The best order of 4 unequal screened charges in a quartic well

4 classical particles move on the x axis: 1 of kind A (charge q = 1, trap energy 0.25x⁴), 1 of kind B (charge q = 2, trap energy 0.5x⁴) and 2 of kind C (charge q = 9, trap energy 2.25x⁴). A pair at distance r adds qq′ exp(−r)/r. Find the order in the ground state, and enclose its energy E₀.

Bounds, including the cost of other orders, are rounded outwards (lower ones down, upper ones up), and the closest rival's energy down and its slack up. Percentages come from the printed bounds.

In a fixed order each pair energy is convex in x′ − x, so it lies above its tangent at trial positions, a constant force qq′ e⁻ʳ(1 + r)/r². The particles then decouple. With G the net force on one from the others, minimizing qx⁴/4 − Gx gives E ≥ E_trial − Σ [qx⁴/4 − Gx + ¾(G⁴/q)^(1/3)] for that whole order. Take ACBC at −2, −1, 0.1, 1.2. For each later particle, a row gives the distance, the pair energy and the force on that particle.
A₁ | 1, 3.311, 6.622 | 2.1, 0.117, 0.172 | 3.2, 0.115, 0.15
C₂ | 1.1, 5.447, 10.399 | 2.2, 4.08, 5.934
B₃ | 1.1, 5.447, 10.399
particle | G | qx³ | slack
A₁ | −6.944 | −8 | 0.048
C₂ | −9.711 | −9 | 0.0092
B₃ | 0.172 | 0.002 | 0.040
C₄ | 16.483 | 15.552 | 0.011
The rows' pair energies sum to 3.543 + 9.527 + 5.447, and the trap adds 10.916. The minimum for ACBC is therefore in [29.32, 29.44].

trial for ACBC | lower | upper | gap/E₀
equal spacing 1.1 from −2.05, matched to the equilibrium | 28.95 | 29.64 | 2.3%
equilibrium rounded to 0.1 | 29.32 | 29.44 | 0.41%
equilibrium rounded to 0.01 | 29.379 | 29.403 | 0.082%
equilibrium rounded to 0.001 | 29.40184 | 29.40218 | 0.0012%

The closest rival, CABC, taken at −1.243, −0.336, 0.19, 1.244, has the unbalanced forces −0.025, 0.026, −0.006, −0.013, so it can't go below its energy less its slack, 29.847 − 0.002 = 29.845. Certifying all 6 orders (up to reflection) at their equilibria, in interval arithmetic, took under 0.01 s.
rank | order | spacings | E, at least
1 | ACBC | 0.97, 1.11, 1.10 | 29.40215
2 | CABC | 0.91, 0.53, 1.05 | 29.847
3 | BCAC | 1.06, 0.99, 0.98 | 29.914
4 | ACCB | 0.98, 1.68, 1.07 | 30.058
5 | ABCC | 0.54, 1.03, 1.66 | 30.90
6 | BACC | 0.51, 0.89, 1.65 | 31.08
The first equilibrium's energy is at most 29.40216. So 29.40215 ≤ E₀ ≤ 29.40216, and the ground state is ACBC. Any inequivalent order costs at least 0.44 more, about 1.5% of E₀.